Contact forces on a line: energy bounds for AABBC with masses 1 : 1 : 2

Particles on a continuous line, at zero total momentum, have H = Σpᵢ²/2mᵢ − Σgᵢⱼ δ(xᵢ − xⱼ), with ħ = 1, masses m_A = 1, m_B = 1 and m_C = 2, and couplings g_AA = 0, g_AB = 3, g_AC = −1, g_BB = 0 and g_BC = 3. Like particles are bosons. Bound the bottom E of the spectrum of AABBC, and test its stability.

Bounds given as decimals are rounded outwards (lower ones down, upper ones up), and decimal values of ε down. Percentages come from the printed numbers.

Pairs. If the kinetic energy is shared out as Σaᵢⱼpᵢⱼ², with pᵢⱼ conjugate to xᵢ − xⱼ, each attractive pair contributes at least −g²/4a. With μ the reduced mass, the naive a = 1/(8μ) drops the pairs' overall motion, and Hall and Post's a = (mᵢ + mⱼ)/(2μΣm) does not. Their optimized version also mixes spectators' momenta into each pᵢⱼ (particles are numbered alphabetically). Percentages are gaps to the best upper bound, relative to its size.
The attractive pairs AB and BC get a = (1/4, 3/16) and E ≥ 4 × (−9) + 2 × (−12) = −60 (250%), or a = (1/3, 3/8) and E ≥ 4 × (−27/4) + 2 × (−6) = −39 (127%). With p₁₃ = (p₁ − p₃)/2 − (16/113)p₂ − (5/226)p₄ − (31/226)p₅ and p₃₅ = (p₃ − p₅)/2 − (13/82)p₄, the shares can be a = (0.60616, 0.51428), rounded down, and E ≥ −23.60 (38%).

Orderings. Cut space into the orderings of the particles, and split each contact's g into shares y and y′ for the two orderings that meet there. In one ordering, give the particles numbers u that step up by y from left to right. Completing the squares |∂ᵢΨ + 2mᵢuᵢΨ|², with Σmu shifted to 0, absorbs those shares and leaves the energy ε = −2[Σmu² − (Σmu)²/Σm], so E ≥ min ε. One choice is y = g/2. Another is Barta's, 2mᵢuᵢ = −∂ᵢ ln ψ for ψ = exp(−Σκᵢⱼ|xᵢ − xⱼ|) with κ = μg, and then ε is ψ's local energy. Mirror images are counted together.
Here κ = 0 (AA), 3/2 (AB), −2/3 (AC), 0 (BB) and 2 (BC).
ordering | ε for y = g/2 | 2mu from ψ | its ε
AABBC | −18 | −7/3, −7/3, 1, 1, 8/3 | −74/9
AABCB | −33 | −7/3, −7/3, 1, −4/3, 5 | −170/9
AACBB | −14/3 | −7/3, −7/3, −16/3, 5, 5 | −338/9
ABABC | −60 | −7/3, −2, 2/3, 1, 8/3 | −65/9
ABACB | −75/4 | −7/3, −2, 2/3, −4/3, 5 | −161/9
ABBAC | −35/3 | −7/3, −2, −2, 11/3, 8/3 | −137/9
ABBCA | −161/12 | −7/3, −2, −2, 4, 7/3 | −121/9
ABCAB | −59/3 | −7/3, −2, 0, −2/3, 5 | −157/9
ABCBA | −45 | −7/3, −2, 0, 2, 7/3 | −85/9
ACABB | −11/3 | −7/3, −4, −11/3, 5, 5 | −346/9
ACBAB | −401/12 | −7/3, −4, 2, −2/3, 5 | −193/9
BAABC | −33 | −5, 2/3, 2/3, 1, 8/3 | −137/9
BAACB | −27/4 | −5, 2/3, 2/3, −4/3, 5 | −233/9
BABAC | −92/3 | −5, 2/3, −2, 11/3, 8/3 | −209/9
BACAB | −5 | −5, 2/3, 0, −2/3, 5 | −229/9
BBAAC | −14/3 | −5, −5, 11/3, 11/3, 8/3 | −362/9
Halving is limited by ABABC, where u = (0, 3/2, 3, 9/2, 6) and E ≥ −2[207/2 − 21²/6] = −60 (250%). Barta's choice is limited by BBAAC, and gives E ≥ −362/9 (134%).

Best shares. Maximizing min ε, with y + y′ ≥ g at each contact, is a convex problem, whose solution is rounded here. The last column compares its multipliers with the orderings' probabilities in the best one-term trial state, each rounded so that they add up to 1.
ordering | y | ε | probability
AABBC | 0, 1.9, 0, 1.06 | −18.00 | 0.065 / 0.089
AABCB | 0, 1.36, 0.32, 1.94 | −18.02 | 0.079 / 0.075
AACBB | 0, −0.18, 2.68, 0 | −17.96 | 0.064 / 0.041
ABABC | 0.93, 1.1, 0.52, 0.78 | −17.97 | 0.068 / 0.098
ABACB | 0.66, 1.64, −0.67, 2.22 | −17.93 | 0.081 / 0.083
ABBAC | 1.26, 0, 2.48, −1.08 | −17.93 | 0.065 / 0.070
ABBCA | 1.14, 0, 1.92, 0.08 | −17.99 | 0.078 / 0.089
ABCAB | 0.5, 1.41, −0.33, 2.25 | −17.87 | 0.077 / 0.080
ABCBA | 0.75, 1.08, 1.08, 0.75 | −18.07 | 0.047 / 0.060
ACABB | −0.05, −0.82, 3.15, 0 | −18.03 | 0.053 / 0.034
ACBAB | 0.08, 1.59, −0.15, 1.86 | −17.98 | 0.066 / 0.059
BAABC | 2.07, 0, 0.89, 0.61 | −18.05 | 0.058 / 0.066
BAACB | 2.34, 0, −0.57, 2.39 | −17.96 | 0.066 / 0.055
BABAC | 1.74, 0.06, 2.11, −1.08 | −17.86 | 0.057 / 0.047
BACAB | 2.5, −0.43, −0.43, 2.5 | −17.88 | 0.030 / 0.027
BBAAC | 0, 2.94, 0, −0.95 | −18.01 | 0.046 / 0.027
So E ≥ −18.07, and with six decimals in y, E ≥ −17.97 (4.7%, 0.1 s).

Upper bounds. The state exp(−Σ c × gap between neighbours) is continuous if each rate c depends only on the two groups that the gap separates, and an ordering then has weight Π1/c, as does its mirror image.
Barta's ψ has c = 7/3 (A|ABBC), 5 (B|AABC), 8/3 (C|AABB), 14/3 (AA|BBC), 13/3 (AB|ABC), 19/3 (AC|ABB), 10 (BB|AAC) and 11/3 (BC|AAB), and the weighted mean of its ε gives E ≤ −15.74. Rates (3, 4.5, 3.8, 5.4, 4.9, 6.6, 8.6, 4.7) give −16.91, and a sum of six such terms gives −17.16 (12 s).

Result. The same method bounds the fragments, whose energies are the break-up thresholds. For the whole cluster, −17.97 ≤ E ≤ −17.16. The thresholds obey E(ABBC) ≥ −11.79, E(AABB) ≥ −11.21, E(AAB) + E(BC) ≥ −7.83 and E(ABC) + E(AB) ≥ −7.34, and the rest are no lower than the last, so AABBC is stable by at least 5.3.